A donor with three different masses

The masses along x, y and z are 1, 2.5 and 4. In effective atomic units H = ½p_x² + 0.2p_y² + 0.125p_z² − 1/r. Enclose E, the second level with even parity under x → −x, odd parity under y → −y and even parity under z → −z, in the 3D continuum.

Bounds are rounded outwards (lower ones down, upper ones up). Gaps and percentages come from the printed numbers.

Lowering every inverse mass to 0.25 leaves a Coulomb level with n = 3, so E ≥ −1/(2·0.25·3²) ≥ −0.2223.

To prove E ≥ ε, show that H − ε has at most one negative eigenvalue. For a share t of the kinetic energy, write H − ε = [t(p² + λ²)/2 − 1/r] + W. The bracket is diagonal in the Sturmians, which are Coulomb functions with the common exponent λ and ⟨1/r⟩ = 1. Its entries are tλn − 1, with n = radial nodes + ℓ + 1, so only the first few are negative. W is a sum of squares ‖Xψ‖². Projecting each Xψ on a few Sturmians can only lower it, and leaves a finite matrix (Bazley–Fox).

Take t = 0.25, λ = 1.1 and ε = −0.1513, so that W = 0.375p_x² + 0.075p_y² + 0.00005. Drop the last term, which is positive. Let c₁ to c₈ be ψ's coefficients on (nℓ, abs(m)) = (2p, 1), (3p, 1), (4p, 1), (4f, 3), (4f, 1), (5p, 1), (5f, 3), (5f, 1). The bracket is nonnegative on all others, and on these it gives
  −0.45c₁² − 0.175c₂² + 0.1c₃² + 0.1c₄² + 0.1c₅² + 0.375c₆² + 0.375c₇² + 0.375c₈².
Projected on n ≤ 4, the term in p_x² adds
  0.1571(c₁ + (3/8)c₂ − (√10/10)c₃ − (3/2)c₄ + (√15/10)c₅ − (3√5/40)c₆ − (3√2/8)c₇ + (√30/40)c₈)²
  + 0.1547(c₂ − (√5/5)c₆ − √2 c₇ + (√30/15)c₈)².
The term in p_y² adds
  0.09690(c₁ + (33/74)c₂ − (8√10/185)c₃ + (18/37)c₄ + 0.3768c₅ − (6√5/185)c₆ + (9√2/74)c₇ + (9√30/370)c₈)²
  + 0.1104(c₂ + (7√10/55)c₃ − (1/33)c₄ − (√15/165)c₅ − (4√5/55)c₆ + (3√2/11)c₇ + (3√30/55)c₈)²
  + 0.09450(c₃ − (√10/42)c₄ − (√6/42)c₅ + (√2/2)c₆ − (2√5/21)c₇ − (2√3/21)c₈)²
  + 0.04714(c₄ + (√2/4)c₇)²
  + 0.04714(c₅ + (√2/4)c₈)²
  + 0.04125(c₆)²
  + 0.04125(c₇)²
  + 0.04125(c₈)².
The sum has the diagonal −0.196, 0.131, 0.230, 0.524, 0.185, 0.502, 0.799, 0.460. Eliminating c₈ down to c₁ gives the pivots 0.460, 0.788, 0.489, 0.182, 0.471, 0.212, 0.043, −0.395. With only one negative pivot, E ≥ −0.1513.

Now every square is projected on n ≤ N + 1 and ℓ ≤ max ℓ + 1. The upper bound is Rayleigh–Ritz's on n ≤ N, with its own λ, and both are checked in interval arithmetic.
N | max ℓ | functions | λ | t | lower | upper | gap/binding | seconds, given λ
3 | 2 | 2 | 1.1 | 0.23 | −0.141 | −0.113 | 0.22 | 0.03
4 | 3 | 5 | 1 | 0.24 | −0.137 | −0.1166 | 0.16 | 0.03
6 | 5 | 14 | 1 | 0.24 | −0.1275 | −0.1244 | 0.025 | 0.03
8 | 7 | 30 | 1.2 | 0.17 | −0.12602 | −0.12548 | 0.0043 | 0.04
11 | 10 | 70 | 1.5 | 0.11 | −0.125715 | −0.125676 | 3.1e-4 | 0.04
15 | 11 | 154 | 1.5 | 0.11 | −0.1256931 | −0.12568711 | 4.8e-5 | 0.07
21 | 13 | 336 | 2 | 0.062 | −0.12568824 | −0.12568779 | 3.6e-6 | 0.2
29 | 16 | 672 | 2.5 | 0.04 | −0.125687936 | −0.125687897 | 3.1e-7 | 0.8
The binding energy obeys 0.125687897 ≤ −E ≤ 0.125687936, and relative gaps use its lower end. The earlier lower bounds fall short of the best upper one by 77% (heaviest mass) and 20% (the worked projection).

At N = 15 and ε = −0.1256931, W = 0.445p_x² + 0.145p_y² + 0.07p_z² + 0.0019431. Without the term in p_x², the bound is −0.200; without p_y², the bound is −0.27; without p_z², the bound is −0.151.

Keeping only the lowest angular momenta, at N = 15 and the same λ, with t searched afresh:
max ℓ | its weight in ψ at N = 29 (uncertified) | lower | upper
1 | 0.9459 | −0.153 | −0.113
3 | 0.0498 | −0.1277 | −0.1241
5 | 0.0039 | −0.12585 | −0.12552
7 | 3.3e-4 | −0.125705 | −0.125671
9 | 2.6e-5 | −0.1256940 | −0.1256858

The best Ritz function's moments (uncertified) are ⟨1/r⟩ ≈ 0.251, ⟨x²⟩ ≈ 9.12, ⟨y²⟩ ≈ 19.2, ⟨z²⟩ ≈ 6.41, ⟨p_x²⟩ ≈ 0.0574, ⟨p_y²⟩ ≈ 0.358 and ⟨p_z²⟩ ≈ 0.203.

Other levels, bounded the same way:
sector | level | lower | upper | level − E ≥ | ≤
even in x, even in y, even in z | 1 | −1.02811 | −1.02799 | −0.90243 | −0.90230
even in x, even in y, odd in z | 1 | −0.32664 | −0.32663 | −0.20096 | −0.20094
even in x, odd in y, odd in z | 1 | −0.14270 | −0.14269 | −0.01702 | −0.01700
even in x, odd in y, even in z | 1 | −0.27527 | −0.27526 | −0.14959 | −0.14957

Varying the mass along z:
mass along z | binding at least | at most
1.2 | 0.09909 | 0.09910
2.8 | 0.11713 | 0.11714
4 | 0.12568 | 0.12569
5.6 | 0.13485 | 0.13488